Cluster expansion of a lattice gas on the square lattice: how to share the energy among clusters

The infinite square lattice consists of the integer points (x, y), with metric R² = x² + y². Each site has an occupation n = 0 or 1, and H = Σ V nᵢnⱼ + Σ W nᵢnⱼnₖ − Σ μ nᵢ, counting each pair once, with couplings labelled by symmetry class. W acts on every image of the right triangle (0,0), (1,0), (0,1) (4 per site).

class | R² | example | pairs per site
1 | 1 | (0,0) to (1,0) | 2
2 | 2 | (0,0) to (1,1) | 2
3 | 4 | (0,0) to (2,0) | 2

Bound the ground-state energy per site, E₀, for (V₁, V₂, V₃, W, μ) = (6, 3, 2, −1, 25), (12, 7, 4, 3, 34) and (8, 4, −2, −1, 9).

Lower bounds given as decimals are rounded down. Gaps come from the printed bounds.

With spatial averages θ = ⟨n⟩, P = ⟨nᵢnⱼ⟩ and T = ⟨nᵢnⱼnₖ⟩, the energy per site is E = 2V₁P₁ + 2V₂P₂ + 2V₃P₃ + 4WT − μθ. If a cluster's energy ε averages to E over its symmetry images, then E₀ ≥ min ε. Equal shares divide each coefficient by the number of such terms in the cluster. Optimized shares, from a linear program, move weight between terms that are congruent under the lattice's symmetries. Consistent marginals also allow differences of congruent products that are not in H, which average to zero too. Every bound is checked exactly on all states. The clusters need not be nested, and a site's letter also stands for its value.

sites | cluster | terms in θ, P₁, P₂, P₃, T | states up to symmetry
5 | a (0,−1), b (−1,0), c (0,0), d (1,0), e (0,1) | 5, 4, 4, 2, 4 | 12
6 | a (0,0), b (1,0), c (2,0), d (0,1), e (1,1), f (2,1) | 6, 7, 4, 2, 8 | 24
9 | a (0,0), b (1,0), c (2,0), d (0,1), e (1,1), f (2,1), g (0,2), k (1,2), l (2,2) | 9, 12, 8, 6, 16 | 102
10 | a (−1,0), b (0,0), c (1,0), d (2,0), e (3,0), f (−1,1), g (0,1), k (1,1), l (2,1), m (3,1) | 10, 13, 8, 6, 16 | 288
13 | a (1,−1), b (0,0), c (1,0), d (2,0), e (−1,1), f (0,1), g (1,1), k (2,1), l (3,1), m (0,2), o (1,2), p (2,2), r (1,3) | 13, 16, 16, 10, 24 | 1236

The 6-site cluster can be checked by hand. The table below lists its states up to symmetry, with their sums of the terms in θ, P₁, P₂, P₃, T, and their energies.
For (6, 3, 2, −1, 25), equal shares for (θ, P₁, P₂, P₃, T) are (−25/6, 12/7, 3/2, 2, −1/2), which gives ε₁ ≥ −200/21. Adding (1/6)(a + c + d + f) − (1/3)(b + e) + (1/7)(ab + bc + de + ef) − (2/7)(ad + cf) − (3/14)(abd + ade + bcf + cef) + (3/14)(abe + bce + bde + bef), which averages to 0, gives ε₁′ ≥ −64/7.
For (12, 7, 4, 3, 34), equal shares are (−17/3, 24/7, 7/2, 4, 3/2), which gives ε₂ ≥ −34/3. Adding (a + c + d + f) − 2(b + e) + (31/42)(ab + bc + de + ef) − (58/21)(ad + cf) + (18/7)be, which averages to 0, gives ε₂′ ≥ −28/3.
For (8, 4, −2, −1, 9), equal shares are (−3/2, 16/7, 2, −2, −1/2), which gives ε₃ ≥ −38/7. Adding (7/8)(a + c + d + f) − (7/4)(b + e) − (27/112)(ab + bc + de + ef) + (27/28)be, which averages to 0, gives ε₃′ ≥ −13/4.

abcdef | sums of its terms | 42ε₁ | 14ε₁′ | 42ε₂ | 6ε₂′ | 14ε₃ | 112ε₃′
000000 | 0, 0, 0, 0, 0 | 0 | 0 | 0 | 0 | 0 | 0
000001 | 1, 0, 0, 0, 0 | −175 | −56 | −238 | −28 | −21 | −70
000010 | 1, 0, 0, 0, 0 | −175 | −63 | −238 | −46 | −21 | −364
000011 | 2, 1, 0, 0, 0 | −278 | −93 | −332 | −49 | −10 | −205
000101 | 2, 0, 0, 1, 0 | −266 | −84 | −308 | −32 | −70 | −364
000111 | 3, 2, 0, 1, 0 | −297 | −95 | −258 | −28 | −27 | −270
001001 | 2, 1, 0, 0, 0 | −278 | −92 | −332 | −52 | −10 | 116
001010 | 2, 0, 1, 0, 0 | −287 | −98 | −329 | −53 | −14 | −210
001011 | 3, 2, 1, 0, 1 | −339 | −118 | −216 | −43 | 22 | 149
001100 | 2, 0, 0, 0, 0 | −350 | −112 | −476 | −56 | −42 | −140
001101 | 3, 1, 0, 1, 0 | −369 | −120 | −402 | −56 | −59 | −178
001110 | 3, 1, 1, 0, 0 | −390 | −128 | −423 | −56 | −3 | −51
001111 | 4, 3, 1, 1, 1 | −358 | −120 | −142 | −22 | 5 | 84
010010 | 2, 1, 0, 0, 0 | −278 | −102 | −332 | −56 | −10 | −364
010011 | 3, 2, 1, 0, 1 | −339 | −115 | −216 | −29 | 22 | −37
010101 | 3, 0, 2, 1, 0 | −315 | −105 | −252 | −36 | −35 | −280
010111 | 4, 3, 2, 1, 2 | −316 | −100 | 68 | 22 | 26 | 66
011011 | 4, 4, 2, 0, 4 | −370 | −128 | 170 | 20 | 72 | 434
011101 | 4, 2, 2, 1, 1 | −367 | −125 | −139 | −26 | 1 | 79
011110 | 4, 3, 2, 0, 2 | −400 | −128 | −100 | −2 | 54 | 290
011111 | 5, 5, 3, 1, 5 | −347 | −113 | 454 | 71 | 76 | 537
101101 | 4, 2, 0, 2, 0 | −388 | −128 | −328 | −56 | −76 | −216
101111 | 5, 4, 2, 2, 2 | −335 | −117 | 142 | 8 | 9 | 214
111111 | 6, 7, 4, 2, 8 | −294 | −98 | 1008 | 144 | 98 | 784

For (6, 3, 2, −1, 25), take vacancies only where x − y ≡ 0 mod 3 (3-site cell). Its moments (θ, P₁, P₂, P₃, T) are (2/3, 1/3, 1/2, 1/3, 1/6), so E₀ ≤ −9. The table gives a lowest state of each cluster under equal shares, and its lower bounds. Gaps, in brackets, are relative to the ordering energy (a uniformly random configuration’s energy minus this one’s), −15/2 + 9 = 3/2. Consistent marginals gain nothing over optimized shares on these clusters.

sites | lowest state | equal | optimized
5 | 01011 | −10 (67%) | −91/10 (6.7%)
6 | 011110 | −200/21 (35%) | −64/7 (9.5%)
9 | 011100101 | −353/36 (54%) | −9
10 | 1001111001 | −134/13 (87%) | −64/7 (9.5%)
13 | 1011110011011 | −11.217 (148%) | −9

So E₀ = −9. On 5 sites equal shares pick 01011, which, averaged over the cluster's symmetries, gives ⟨c⟩ = 0 but ⟨a⟩ = 3/4, although these are congruent.

For (12, 7, 4, 3, 34), take particles only where x − y ≡ 0 mod 3 (3-site cell). Its moments are (1/3, 0, 1/6, 0, 0), so E₀ ≤ −9. Gaps, in brackets, are relative to the ordering energy, −4 + 9 = 5. Consistent marginals gain nothing over optimized shares on these clusters.

sites | lowest state | equal | optimized
5 | 00011 | −101/10 (22%) | −91/10 (2.0%)
6 | 001100 | −34/3 (47%) | −28/3 (6.7%)
9 | 011100101 | −377/36 (29%) | −9
10 | 1000110101 | −415/39 (33%) | −28/3 (6.7%)
13 | 1001110010101 | −1319/104 (74%) | −9

So E₀ = −9.

For (8, 4, −2, −1, 9), take particles only at (0,0), with periods (2,0), (0,2) (4-site 2×2 cell). Its moments are (1/4, 0, 0, 1/4, 0), so E₀ ≤ −13/4. Gaps, in brackets, are relative to the ordering energy, 13/4. Consistent marginals gain nothing over optimized shares on these clusters.

sites | lowest state | equal | optimized
5 | 01010 | −28/5 (72%) | −13/3 (33%)
6 | 101101 | −38/7 (67%) | −13/4
9 | 101000101 | −20/3 (105%) | −13/4
10 | 1010110101 | −853/195 (35%) | −13/4
13 | 1000101010001 | −329/65 (56%) | −13/4

So E₀ = −13/4.

The linear programs for the two largest clusters took 0.1 s on 10 sites and 0.7 s on 13 sites.